Searching for the best lower bound from a fixed number of operators: one N–O π bond and three lone pairs of nitrosyl fluoride

Nitrosyl fluoride (FNO, SMILES O=NF). It lies in the xy plane. Bond lengths in Å: O–N 1.14. We keep 8 electrons in 5 delocalized RHF/6-31G orbitals, named by their main parts, and freeze the other 16. Filled in the mean field: 1 = sp(N), 2 = πz(O–N) + pz(F), 3 = p(F), 4 = πz(O–N) − pz(F). Empty: 5 = πz*(O–N).

Let a_p and b_p remove an up and a down electron from orbital p, and E_pq = a_p†a_q + b_p†b_q. Then H = Σ h_pq E_pq + ½ Σ (pq|rs) (E_pq E_rs − δ_qr E_ps) is defined by these rounded integrals, with h_pq = h_qp and (pq|rs) = (qp|rs) = (rs|pq). Any others are set to zero. That can drop small repulsion integrals, apart from their mean field, which we add to h. With that and the rounding, this H is only a model of the active space. Energies are in millihartree.
h11 = −3841, h22 = −3609, h33 = −4248, h44 = −3952, h55 = −3176, h13 = −135, h24 = 462, h25 = 285, h45 = 334
(11|11) = 772, (11|22) = 445, (11|33) = 366, (11|44) = 351, (11|55) = 550, (22|22) = 483, (22|33) = 407, (22|44) = 448, (22|55) = 515, (33|33) = 846, (33|44) = 652, (33|55) = 320, (44|44) = 639, (44|55) = 379, (55|55) = 616
(12|12) = 34, (13|13) = 54, (14|14) = 6, (15|15) = 68, (23|23) = 12, (24|24) = 178, (25|25) = 146, (34|34) = 32, (35|35) = 6, (45|45) = 70
(11|13) = −100, (11|24) = 40, (11|25) = −156, (11|45) = −60, (22|13) = −12, (22|24) = 37, (22|45) = 10, (33|13) = 116, (33|24) = −215, (33|25) = −3, (33|45) = −94, (44|13) = 72, (44|24) = −154, (44|25) = 33, (44|45) = −53, (55|13) = −60, (55|24) = 116, (55|25) = −38, (55|45) = 24
(12|14) = 11, (12|15) = −47, (12|23) = −6, (12|34) = −8, (12|35) = 12, (13|24) = −64, (13|25) = 36, (13|45) = −9, (14|15) = −17, (14|23) = −7, (14|34) = 6, (14|35) = 3, (15|23) = 12, (15|34) = 3, (15|35) = −17, (23|34) = −17, (24|25) = 19, (24|45) = 80, (25|45) = 76, (34|35) = −7

E₀ is the lowest energy of this finite-basis H for 8 electrons with total spin 0. ⟨H⟩ is linear in the moments γ_pq = ⟨E_pq⟩ and Γ(pq|rs) = ⟨E_pq E_rs⟩ − δ_qr γ_ps, the spin-free one- and two-electron reduced density matrices (RDMs). As H is real, we can take the state to be real, with γ_pq = γ_qp and Γ(pq|rs) = Γ(rs|pq) = Γ(qp|sr). Minimizing ⟨H⟩ over all values of the moments that meet a chosen set of necessary conditions is a semidefinite program, and gives a lower bound (the variational 2-RDM method, or bootstrap).

Our operators are the excitations E_pq, the triplet excitations M_pq = √6 b_p†a_q, the singlet pairs S_pq = b_q a_p + b_p a_q, the triplet pairs T_pq = √6 a_q a_p, the hole pairs S† and T†, and c_p = √2 a_p and c†. The square roots only clear fractions. Averaging a state over all directions of its spin leaves γ and Γ unchanged, so we always do so, for trial states too. Then γ and Γ determine the averages of our operators' products. Normal ordering gives
⟨E_pq†E_rs⟩ = δ_pr γ_qs + Γ(qp|rs)
⟨M_pq†M_rs⟩ = 3δ_pr γ_qs − Γ(qp|rs) − 2Γ(qs|rp)
⟨S_pq†S_rs⟩ = Γ(pr|qs) + Γ(ps|qr)
⟨T_pq†T_rs⟩ = Γ(pr|qs) − Γ(ps|qr)
For holes, add 2δ_pq w_rs + 2δ_rs w_pq − δ_ps w_rq − δ_rq w_ps to each Γ(pq|rs), where w = δ − γ.

The N-representability conditions that we impose are:
- Sum rules, two for the number of electrons and one for the total spin: Σ γ_pp = 8, Σ_r Γ(pq|rr) = 7γ_pq and Σ_r Γ(pr|rq) = −2γ_pq.
- Box bounds: 0 ≤ γ_pp ≤ 2, 0 ≤ Γ(pp|qq) ≤ 4, and any other γ is within ±1 and Γ within ±2.
- ⟨A†A⟩ ≥ 0 for each single operator A above.
- The square O†O has ⟨O†O⟩ ≥ 0 for every real combination O of the operators in a chosen basis, so that their moment matrix ⟨A†B⟩ is positive semidefinite. It has a block for each type of operator, and the constant 1 counts as type E. Complete blocks give the P (S, T), Q (S†, T†) and G (E, M) conditions. With only two holes, Q alone would already be exact.

This H is small enough to diagonalize, so we do that first. To make a trial state, we take the main kets of the exact lowest state, and optimize and round their amplitudes. This trial state, which we don't normalize, gives an upper bound. In its kets, pq creates the singlet pair a_p†b_q† + a_q†b_p†, and pp creates a_p†b_p†.
ψ = 200|11 22 33 44⟩ − 31|11 33 44 55⟩ + 20|11 24 33 55⟩ − 16|11 22 33 55⟩ − 10|22 33 44 55⟩ − 3|11 22 33 45⟩ − 3|11 25 33 44⟩ − 3|13 22 44 55⟩
Its energy is U ≈ −18563.188, and its correlation energy, counted from its first ket, is 47. The orbitals hold 1.99, 1.94, 2.00, 1.97 and 0.10 electrons. By the gap we mean U minus the lower bound, and by a gain or loss a rise or fall of the lower bound. We also solve with complete blocks beforehand, and use that bound and E₀ to judge our progress and decide when to stop.

We start with the operators that act only within orbitals {1} or {2, 3, 4, 5}:
Complete blocks: c, c†
Block E: all but E12, E13, E14, E15, E21, E31, E41 and E51
Block M: all but M12, M13, M14, M15, M21, M31, M41 and M51
Block S: all but S12, S13, S14 and S15
Block S†: all but S12†, S13†, S14† and S15†
Block T: all but T12, T13, T14 and T15
Block T†: all but T12†, T13†, T14† and T15†
The bound is then −21395.

We may add 14 operators, and want the smallest gap. We first choose them greedily. At each step we look for single operators or small groups that would rule out the current minimizer, and shortlist them, mainly by cheap estimates that use ψ. We try each candidate by solving again, and keep the one that raises the bound most per operator. Those that we show or work through are picked afterwards: the winner, and a sample that favours large gains and violations. Choices are made before rounding, and ties or very near ties are broken arbitrarily. Gains, losses and computed bounds follow from the rounded gaps, so a very small gain or loss shows as zero. Moments, matrix entries, weights and other diagnostics are each rounded from unrounded values, so they can disagree in the last digits, or show as zero when small. Numbers are computed in floating point unless they are called proved. Proved bounds are rounded outwards, and the windows between them come from the printed numbers, as do percentages. By the minimizer we mean the optimal moments, taken near their analytic centre if they aren't unique.

The dual solution is a certificate: it writes ⟨H⟩ as the bound plus nonnegative terms, such as weighted squares. A term's slack is its value in ψ, so the slacks add up to the gap and show where the bound, or ψ, falls short. In a tight certificate, an operator's square can therefore have a large weight only if the operator nearly annihilates ψ. A certificate's split into squares isn't unique, so squares that we quote in different places can come from different splits. In tables, O combines the new operators, and perhaps some already in the basis, so that its square has a negative average at the minimizer.

Step 1. The gap is 2832. We try 32 candidates, and show 8.
Slack in each block or other part of the certificate, leaving out any that rounds to zero: box bounds 2832.
The off-diagonal moments that lower the minimizer's energy most, relative to ψ, are Γ(13|33) = −2 (0.00 in ψ; coefficient 232 in ⟨H⟩, counting every term with this moment), Γ(11|13) = 2 (0.00 in ψ; coefficient −200 in ⟨H⟩), Γ(13|44) = −2 (0.00 in ψ; coefficient 144 in ⟨H⟩) and Γ(13|24) = 2 (0.00 in ψ; coefficient −128 in ⟨H⟩).
add | O | ⟨O†O⟩ | in ψ | gain
E31 | E31 + 0.7 E25 − 0.7 E45 | −5.6 | <0.01 | 2255
M13 | M13 + 0.7 M24 − 0.7 M44 | −17 | <0.1 | 1216
M14 | M14 − M34 | −12 | <0.1 | 598
M31 | M31 + 0.7 M11 − 0.7 M33 | −17 | <0.1 | 1245
M51 | M32 − M35 − M51 | −18 | 5.5 | 339
S13 | S13 + 0.8 S25 + 0.8 S45 | −11 | 2.0 | 712
S13† | S13† + 0.7 S25† + 0.7 S33† | −11 | <0.1 | 1156
T14 | T35 − 0.5 T14 | −2.2 | 1.8 | 15
We keep E31, which moves an electron from sp(N) to p(F). Since E31 puts an electron into the nearly full p(F), it nearly annihilates ψ, and its square averages to only 0.0009 there. The new certificate has E31 in the square of E31 − 0.71 E11 − 0.21 E24 + 2.67 + …, with weight 302, and its cross terms with E31 supply all of the coefficient −128 of Γ(13|24) in ⟨H⟩.

Step 2. The gap is 577. We try 34 candidates, and show 7.
Off the diagonal, the energy is lowered most by Γ(15|53) = 2 (0.00 in ψ; coefficient −34 in ⟨H⟩), Γ(15|35) = 2 (0.03 in ψ; coefficient −34 in ⟨H⟩), Γ(12|35) = −2 (0.00 in ψ; coefficient 24 in ⟨H⟩) and Γ(15|32) = −2 (0.00 in ψ; coefficient 24 in ⟨H⟩).
The minimizer has Γ(12|35) = −2 (0.00 in ψ; coefficient 24 in ⟨H⟩) and Γ(14|35) = −2 (0.00 in ψ; coefficient 6 in ⟨H⟩). For A = S13, B = S25 and C = S45,
⟨A†A⟩ = Γ(11|33) + Γ(13|31) = 1.95
⟨A†B⟩ = Γ(12|35) + Γ(15|32) = −4, ⟨B†B⟩ = Γ(22|55) + Γ(25|52) = 0.09
⟨A†C⟩ = Γ(14|35) + Γ(15|34) = −4, ⟨B†C⟩ = Γ(24|55) + Γ(25|54) = −0.04, ⟨C†C⟩ = Γ(44|55) + Γ(45|54) = 0.11
So O = A + 0.8B + 0.8C has ⟨O†O⟩ = −11, against 2.0 in ψ.
Adding S13 would constrain Γ(15|35), Γ(12|35), Γ(15|32), Γ(12|34) and 5 more, whose box-bound terms have slack 67 + 48 + 48 + 32 + 100 = 295. It gains 258.
Other candidates:
add | O | ⟨O†O⟩ | in ψ | gain
E15 | E15 + E43 | −4.0 | 0.04 | 226
E41 | E32 − E41 | −3.9 | 0.04 | 151
E51 | E32 + E43 + E51 | −6.1 | 1.9 | 187
M21 | M21 − M35 | −12 | 0.2 | 196
S13† | S13† + S45† | −8.0 | <0.01 | 294
T15 | T15 + T35 | −3.2 | 0.60 | 49
We keep S13†, which puts a singlet pair into sp(N) and p(F). Since S13† puts an electron into the nearly full p(F), it nearly annihilates ψ, and its square averages to only 0.0009 there. The new certificate has S13† in the square of S13† + 0.53 S33† − 0.33 S11† − 0.07 S55† + …, with weight 114, and its cross terms with S13† supply all of the coefficient −34 of Γ(15|35) in ⟨H⟩.

Step 3. The gap is 283.1. We try 28 candidates, and show 10.
Slack by part: box bounds 276, E 6, S† 1.
Terms with most slack, taking at most one from each block: 24(2 + Γ(12|53)) has 48; 24(2 + Γ(15|23)) has 48.
(a) The minimizer has Γ(15|53) = 2 (0.00 in ψ; coefficient −34 in ⟨H⟩) and Γ(12|53) = −2 (0.00 in ψ; coefficient 24 in ⟨H⟩). For A = M13, B = M25 and C = M55,
⟨A†A⟩ = 3γ33 − 2Γ(11|33) − Γ(13|31) = 0.01
⟨A†B⟩ = −2Γ(12|53) − Γ(13|52) = 4.16, ⟨B†B⟩ = 3γ55 − 2Γ(22|55) − Γ(25|52) = 0.18
⟨A†C⟩ = −Γ(13|55) − 2Γ(15|53) = −4.02, ⟨B†C⟩ = −3Γ(25|55) = −0.01, ⟨C†C⟩ = 3γ55 − 3Γ(55|55) = 0.01
So O = A − 0.7B + 0.7C has ⟨O†O⟩ = −11, against 0.1 in ψ.
Adding M13 would constrain Γ(12|53), Γ(15|23), Γ(14|43), Γ(15|53) and 4 more, whose box-bound terms have slack 48 + 48 + 48 + 44 + 84 = 272. It gains 269.2.
(b) The minimizer has Γ(12|53) = −2 (0.00 in ψ; coefficient 24 in ⟨H⟩). For A = S15† and B = S23†,
⟨A†A⟩ = 2 − γ11 − γ55 + Γ(11|55) + Γ(15|51) = 0
⟨A†B⟩ = Γ(12|53) + Γ(13|52) = −2.16, ⟨B†B⟩ = 2 − γ22 − γ33 + Γ(22|33) + Γ(23|32) = 0.00
So O = A + B has ⟨O†O⟩ = −4.3, against 0 in ψ.
Adding S15† would constrain Γ(12|53), Γ(15|53) and Γ(14|53), whose box-bound terms have slack 48 + 44 + 12 = 104. It gains 107.4.
(c) The minimizer has Γ(15|43) = −2 (0.00 in ψ; coefficient 6 in ⟨H⟩), γ44 = 1.97, γ55 = 0.11, Γ(15|51) = −0.10 and Γ(34|43) = −1.96. For O = E15 + E34,
⟨O†O⟩ = [γ55 + Γ(15|51)] + [γ44 + Γ(34|43)] + 2Γ(15|43) = 0.01 + 0.01 − 4.00 = −3.98, against 0.01 in ψ.
Adding E15 would constrain Γ(15|23), Γ(15|53) and Γ(15|43), whose box-bound terms have slack 48 + 44 + 12 = 104. It gains 104.0.
Gains from other candidates: E12 → 84.0; E41 → 90.7; M15 → 102.6; M31 → 266.5; S12† → 75.6; T13† → 3.9; T15† → 99.2.
We keep M13, which moves an electron from p(F) to sp(N) and flips its spin.

Step 4. The gap is 13.86. We try 21 candidates, and show 10.
Terms with most slack: the square of M13 + 0.41 M55 + 0.37 M33 + 0.34 M22 + … with weight 89 has 4.6; the square of E31 + 0.16 E44 − 0.16 E24 − 0.14 E55 + … with weight 401 has 4.2.
The minimizer has Γ(14|32) = −2 (0.00 in ψ; coefficient −14 in ⟨H⟩), γ33 = 1.99, γ44 = 1.97, Γ(14|41) = −1.95 and Γ(23|32) = −1.93. For O = E14 + E23,
⟨O†O⟩ = [γ44 + Γ(14|41)] + [γ33 + Γ(23|32)] + 2Γ(14|32) = 0.02 + 0.06 − 4.00 = −3.92, against 0.06 in ψ.
Adding E14 gains 5.59.
Other candidates:
add | O | ⟨O†O⟩ | in ψ | gain
E13 | E13 + 0.9 E25 | −0.16 | 0.059 | 4.28
E21 | E21 − E34 | −3.9 | 0.07 | 3.94
E41 | E32 + E41 | −4.0 | 0.03 | 3.97
M12 | M12 − M43 | −3.9 | 0.09 | 8.46
M15 | M32 − 0.9 M15 | −0.31 | 0.014 | 3.65
M31 | M31 − 0.8 M25 | −0.59 | 0.12 | 5.00
S15† | S15† + S23† | −0.21 | 0 | 7.78
T13† | T13† − T24† | −8.0 | 0 | 3.99
T15† | T15† − T23† | −0.31 | 0 | 3.45
We keep M12, which moves an electron from πz(O–N) + pz(F) to sp(N) and flips its spin.

Step 5. The gap is 5.40. We try 19 candidates, and show 9.
Terms with most slack: the square of M13 + 0.58 M55 + 0.55 M33 + 0.48 M22 + … with weight 73 has 3.3; the square of E31 + 0.21 E44 − 0.21 E42 − 0.2 E24 + … with weight 306 has 1.3.
(a) The minimizer has Γ(14|53) = −0.066 (0.00 in ψ; coefficient 6 in ⟨H⟩), γ44 = 1.97, γ55 = 0.11, Γ(14|41) = −1.95 and Γ(35|53) = −0.11. For O = E35 + 0.9 E14,
⟨O†O⟩ = [γ55 + Γ(35|53)] + 0.81[γ44 + Γ(14|41)] + 1.8Γ(14|53) = 0.000 + 0.016 − 0.119 = −0.103, against 0.005 in ψ.
Adding E14 gains 2.08.
(b) The minimizer has Γ(15|23) = −0.21 (0.00 in ψ; coefficient 24 in ⟨H⟩), γ22 = 1.94, Γ(11|55) = 0.20, Γ(13|25) = −0.01, Γ(15|51) = −0.10, Γ(22|33) = 3.87 and Γ(23|32) = −1.93. For O = M32 − 0.9 M15,
⟨O†O⟩ = [3γ22 − 2Γ(22|33) − Γ(23|32)] + 0.81[3γ55 − 2Γ(11|55) − Γ(15|51)] + 1.8[2Γ(13|25) + Γ(15|23)] = 0.01 + 0.02 − 0.41 = −0.38, against 0.014 in ψ.
Adding M15 gains 4.27.
(c) The minimizer has Γ(15|23) = −0.21 (0.00 in ψ; coefficient 24 in ⟨H⟩). For A = S12† and B = S35†,
⟨A†A⟩ = 2 − γ11 − γ22 + Γ(11|22) + Γ(12|21) = 0
⟨A†B⟩ = Γ(13|25) + Γ(15|23) = −0.22, ⟨B†B⟩ = 2 − γ33 − γ55 + Γ(33|55) + Γ(35|53) = 0.00
So O = A + B has ⟨O†O⟩ = −0.44, against 0 in ψ.
Adding S12† gains 3.53.
Gains from other candidates: M14 → 0.71; M31 → 3.96; S15† → 3.87; T12† → 3.14; T13† → 0.00; T14† → 0.19.
We keep M15, which moves an electron from πz*(O–N) to sp(N) and flips its spin. The new certificate has M15 in the square of M35 − 0.61 M32 + 0.42 M15 − 0.41 M12 + …, with weight 44, and its cross terms with M15 supply 22 of the coefficient 24 of Γ(15|23) in ⟨H⟩.

Step 6. The gap is 1.134. We try 17 candidates, and show 8.
Slack by part: E 0.84, M 0.20, S† 0.09.
Terms with most slack: the square of E31 + 0.3 E44 − 0.23 E24 − 1.02 + … with weight 264 has 0.84.
The minimizer has Γ(13|54) = 0.08 (0.00 in ψ; coefficient −18 in ⟨H⟩) and Γ(14|53) = −0.04 (0.00 in ψ; coefficient 6 in ⟨H⟩). For A = T15† and B = T34†,
⟨A†A⟩ = 6 − 3γ11 − 3γ55 + Γ(11|55) − Γ(15|51) = 0
⟨A†B⟩ = Γ(13|54) − Γ(14|53) = 0.12, ⟨B†B⟩ = 6 − 3γ33 − 3γ44 + Γ(33|44) − Γ(34|43) = 0
So O = A − B has ⟨O†O⟩ = −0.24, against 0 in ψ.
Adding T15† gains 0.963.
Other candidates:
add | O | ⟨O†O⟩ | in ψ | gain
E12 | E35 − 0.8 E12 | −0.0023 | 0.0037 | 0.037
E13 | E13 − 0.9 E45 | −0.11 | 0.031 | 0.989
E14 | E14 + E35 | −0.064 | 0.0056 | 0.791
M14 | M35 + 0.9 M14 | −0.20 | 0.014 | 0.929
M31 | M31 + 0.9 M45 − 0.6 M25 | −0.026 | 0.0009 | 0.273
M51 | M15 − 0.6 M32 − 0.05 M51 + 0.02 M53 | −0.0048 | 0.00053 | 0.033
S15† | S15† − S34† | −0.083 | 0 | 0.985
We keep E13, which moves an electron from p(F) to sp(N).

With 6 operators added, the bound is −18563.333 and the gap is 0.145. We stop here, because the gap is already small enough. From now on we allow only 6 operators, instead of 14.

Later choices can make earlier ones redundant, so we next try swaps. We take out each of the added operators in turn, try up to 20 likely others in its place, and list the best of them. For up to seven rounds we make the best swap, unless it gains very little. After the first round, a table may show only the best swap and a random sample of the others.

Swap 1. The gap is 0.145.
Slack by part: E 0.061, M 0.042, S† 0.042.
take out | gap without it | put in | gap then
E13 | 1.134 | S15† | 0.149
E31 | 4.73 | T14† | 0.414
M12 | 4.24 | M14 | 0.199
M13 | 40.5 | M14 | 0.335
M15 | 3.18 | M31 | 0.143
S13† | 53.5 | M41 | 4.70
These swaps would gain very little, if anything, so we stop.

A greedy search favours the blocks that it has already opened. So for each block that lacks more than 5 operators at the start, we also try filling it first, and using the others only once it stops gaining. In both stages we undo any last steps that gain little per operator. These are the operators picked, with the gap after each:
Block E first: E31 → 577; E15 → 351; E12 → 126.4; E14 → 15.45; E13 → 5.68; E51 → 3.39.
Block M first: M31 → 1587; M41 → 924; M12 → 380; M15 → 36.0; M14 → 12.98; M13 → 7.71.
We also try a beam search, with a tighter shortlist. It extends each basis by only its most promising candidates, and keeps the best four such bases of each size, counting those with equal gaps as one. It picks these, with the gap after each: E31 → 577; S13† → 283.1; M31 → 16.64; M12 → 2.444; T15† → 0.413; M13 → 0.095.

We can also work downwards, by completing blocks and then repeatedly dropping the new operators that the certificate needs least, until few enough are left:
blocks completed | new operators | gap with them all | left after pruning | gap
all | 32 | 0.048 | S12†, S13†, S14†, S15†, T14†, T15† | 328
We also try completing block E or block M, but even that doesn't beat the greedy choice, so we don't prune them.

The best choice that we kept is E31, M12, M13, M31, S13† and T15†, with a gap of 0.095 against the greedy 0.145. It has 4 operators in common with the greedy choice.

Completing every block, which gives all of P, Q and G, would leave a gap of 0.048. Adding the T1 and T2 conditions as well, ⟨O†O + OO†⟩ ≥ 0 for every cubic O, would leave 0.048.

The sum-of-squares certificate for the conditions that we chose, rounded to rational numbers and verified in exact arithmetic, proves E₀ ≥ −18563.284. These are some of its main squares:
weight | operator | slack
239 | S25† + 0.35 S22† + 0.2 S24† + 0.16 S44† + … | 0.0001
191 | S24† + 0.65 S45† − 0.29 S44† + 0.06 S55† + … | 0.006
138 | M45 − 0.24 M55 − 0.19 M25 − 0.15 M44 + … | 0.005
118 | M55 + 0.76 M33 − 0.58 M25 + 0.56 M44 + … | 0.001
94 | S22† + 0.35 S45† + 0.26 S44† + 0.17 S55† + … | 0.0001
28 | M25 + 0.71 M44 + 0.7 M42 + 0.46 M22 + … | 0.001
The operator S44† − 0.7 S24† puts an electron into the combination of orbitals φ4 − 0.7φ2 (where φ_p is orbital p), which already holds 2.00 electrons. So its square averages to only 0.00038 in ψ, against 0.024 for S44† alone.
The operator M25 − 1.4 M45 puts an electron into the combination of orbitals φ2 − 1.4φ4, which already holds 2.00 electrons. So its square averages to only 0.0021 in ψ, against 0.19 for M25 alone.
To see why S22† and S55† go together, note that S22†|11 33 44 55⟩ = S55†|11 22 33 44⟩. These kets have amplitudes −31 and 200 in ψ, so they cancel in S22† + 0.15 S55†. Its square averages to 0.00009 in ψ, against 0.091 for S22† alone.

With the trial state, we have proved −18563.284 ≤ E₀ ≤ −18563.188, a window of 0.096, or 0.20% of ψ's correlation energy. Our earlier diagonalization gave E₀ ≈ −18563.236, so the lower bound is off by 0.048 and the upper by 0.048.